Delsarte–Yudin and Cohn–Woo three-point bounds for 12 particles on the sphere S⁶ with the Yukawa repulsion exp(−2r)/r

N = 12 classical particles lie on the unit sphere in ℝ⁷, and r is the chord between two. The energy E sums exp(−2r)/r over all 66 pairs, and E₀ is its minimum.

Bounds are rounded outwards (lower ones down, upper ones up). The percentages that pairs and triples leave or close come from the printed bounds.

Write exp(−2r)/r as f(t), with t = x·y = 1 − r²/2. The zonal polynomials of S⁶ are P₁ = t, P₂ = (7t² − 1)/6, P₃ = (3t³ − t)/2, P₄ = (33t⁴ − 18t² + 1)/16, … By the addition theorem, each structure factor S_k = 1 + (1/6) Σ_pairs P_k(t) is a sum of squares. For h = Σ c_k P_k,
E = 72 c₀ − 6 h(1) + Σ_pairs (f − h) + 6 Σ_(k≥1) c_k S_k,
so E₀ ≥ 72 c₀ − 6 h(1) if h ≤ f and c₁, c₂, … ≥ 0.

Where should h touch f? The uniform moments are ⟨t^j⟩ = 0, 1/7, 0, … If S₁ to S_m vanished, a particle's 11 partners would have Σ t^j = 12⟨t^j⟩ − 1 = −1, 5/7, −1, … up to j = m. Rule m, the Gauss or Radau quadrature for these sums, puts w partners at each root t of a polynomial. As f's derivatives are nonnegative, its Hermite interpolant there is an h ≤ f. Each has c_k ≥ 0, and proves E₀ ≥ 6 Σ w f. The last column is the rule's own 1 + Σ w P_(m+1)(t), which no real configuration can make negative. All entries are calculated from the unrounded t and w.
m | polynomial | t (w) | f(t) | lower bound | S_(m+1)
1 | 11t + 1 | −1/11 (11) | 0.03529 | 2.328 | −0.73
2 | (t + 1)(35t + 1) | −1 (0.71), −1/35 (10.29) | 0.009158, 0.03959 | 2.4839 | 0.44
At m = 3, 14t² + 21t + 1 has a root outside (−1, 1). Rule 2 has S₄ = 2.3, S₅ = 0.20, S₆ = 1.4, S₇ = 0.36, S₈ = 1.9, and nothing negative up to k = 14, so by duality those degrees add nothing.

For an explicit h of degree 2, round the nodes to −1, 0, 0 (doubled where h is tangent). Calculated unrounded and shown to 6 decimals, f's divided differences are
order 0: 0.009158, 0.041794, 0.041794
order 1: 0.032636, 0.080003
order 2: 0.047367
h = 0.009158 + 0.032636(t + 1) + 0.047367(t + 1)t
= 0.041794 + 0.080003t + 0.047367t²
= 0.048561 + 0.080003 P₁ + 0.0406 P₂.
Here f − h = (t + 1)t² f⁽³⁾(ξ)/6 ≥ 0, h(1) = 0.16916 and E₀ ≥ 2.481.

Could real particles follow rule 2? Call its shells A, B. The polynomials ℓ_a = Σ ℓ_ak P_k that are 1 on shell a and 0 on the others are −0.0294 − 1.0294 P₁, 1.0294 + 1.0294 P₁. Sums of their products would be uniform averages, so a pair in shell c, at t, would carry 12 Σ ℓ_ak ℓ_bk P_k(t)/n_k − ℓ_a(1)δ_bc − ℓ_b(1)δ_ac triangles with the other sides a and b, where n_k = 1, 7 counts harmonics. The table uses the unrounded t and ℓ.
ab on c | Gram determinant | count
AA on A | −4 | 0.311
AB on A | −1.058 | −0.606
BB on A | −0.003 | 10.9
AA on B | −1.058 | −0.042
AB on B | −0.003 | 0.747
BB on B | 0.998 | 8.547
The count is negative for AB on A and AA on B. The count is positive, although a negative determinant forbids the triangle, for AA on A, BB on A and AB on B.

For three distinct particles x, y, z let u = x·y, v = x·z, p = y·z − uv and q = (1 − u²)(1 − v²). The zonal polynomials of the azimuths about x become Q₀ = 1, Q₁ = p, Q₂ = (6p² − q)/5, Q₃ = (8p³ − 3pq)/5, Q₄ = (80p⁴ − 48p²q + 3q²)/35, Q₅ = (24p⁵ − 20p³q + 3pq²)/7, … Averaged over triples, M_k[i, j] = 10⟨u^i v^j Q_k⟩ + ⟨u^(i+j) (1 − u²)^k⟩ is positive semidefinite, by the same addition theorem, and the Gram determinant requires q ≥ p². A semidefinite program adds this up to total degree D, and interval arithmetic verifies its bound.
D | moments | nearest shells t (w) with w > 0.06, uncertified | lower bound | seconds
4 | 10 | −1 (0.7), −0.19 (0.8), −0.02 (9.5) | 2.4933 | 0.1
6 | 22 | −0.94 (0.8), −0.09 (2.6), 8×10⁻⁵ (7.6) | 2.5013 | 0.4
8 | 40 | −1 (0.1), −0.96 (0.6), −0.48 (0.5), −0.01 (9.8) | 2.50957 | 0.5
10 | 66 | −1 (0.6), −0.33 (1.2), 0 (9.2) | 2.51032 | 2.4
12 | 101 | −1 (0.6), −0.33 (1.2), 0 (9.2) | no gain | 2.1
14 | 146 | −1 (0.6), −0.33 (1.2), 0 (9.2) | no gain | 3.1

The best of 1000 numerical descents has, numerically, 2 kinds of site (8 + 4). Its pairs lie at t = −1 (×4), −1/3 (×6), 0 (×56), where f = 0.009158, 0.02337, 0.04179. Its verified energy gives 2.51032 ≤ E₀ ≤ 2.51731. Random positions average 4.470, so the correlation energy (the amount that the upper bound saves) is 1.953. Pairs alone leave 1.7% of the correlation energy. Triples close 28.1% of that at D = 4, 52.1% at D = 6, 76.8% at D = 8, 79.1% at D = 10, 79.1% at D = 12 and 79.1% at D = 14, leaving 0.36%.

At D = 6 the gain over pairs (uncertified) falls to 19% without M₁ and 30% without M₂. It stays above 95% without any one of q ≥ p², M₀ and M₃. At D = 10, S₁ to S₄ are 0, 0.036, 0.51, 2.2 in the relaxed optimum (where 0 means under 10⁻⁴) and 0, 0.074, 0.44, 2.2 in the trial. On the trial, the certificate's slack comes from M₂ (over 99%) and smaller terms (under 1%). No pair's slack can exceed the gap, so interval bounds on it show that a ground state has every r ≥ 0.74.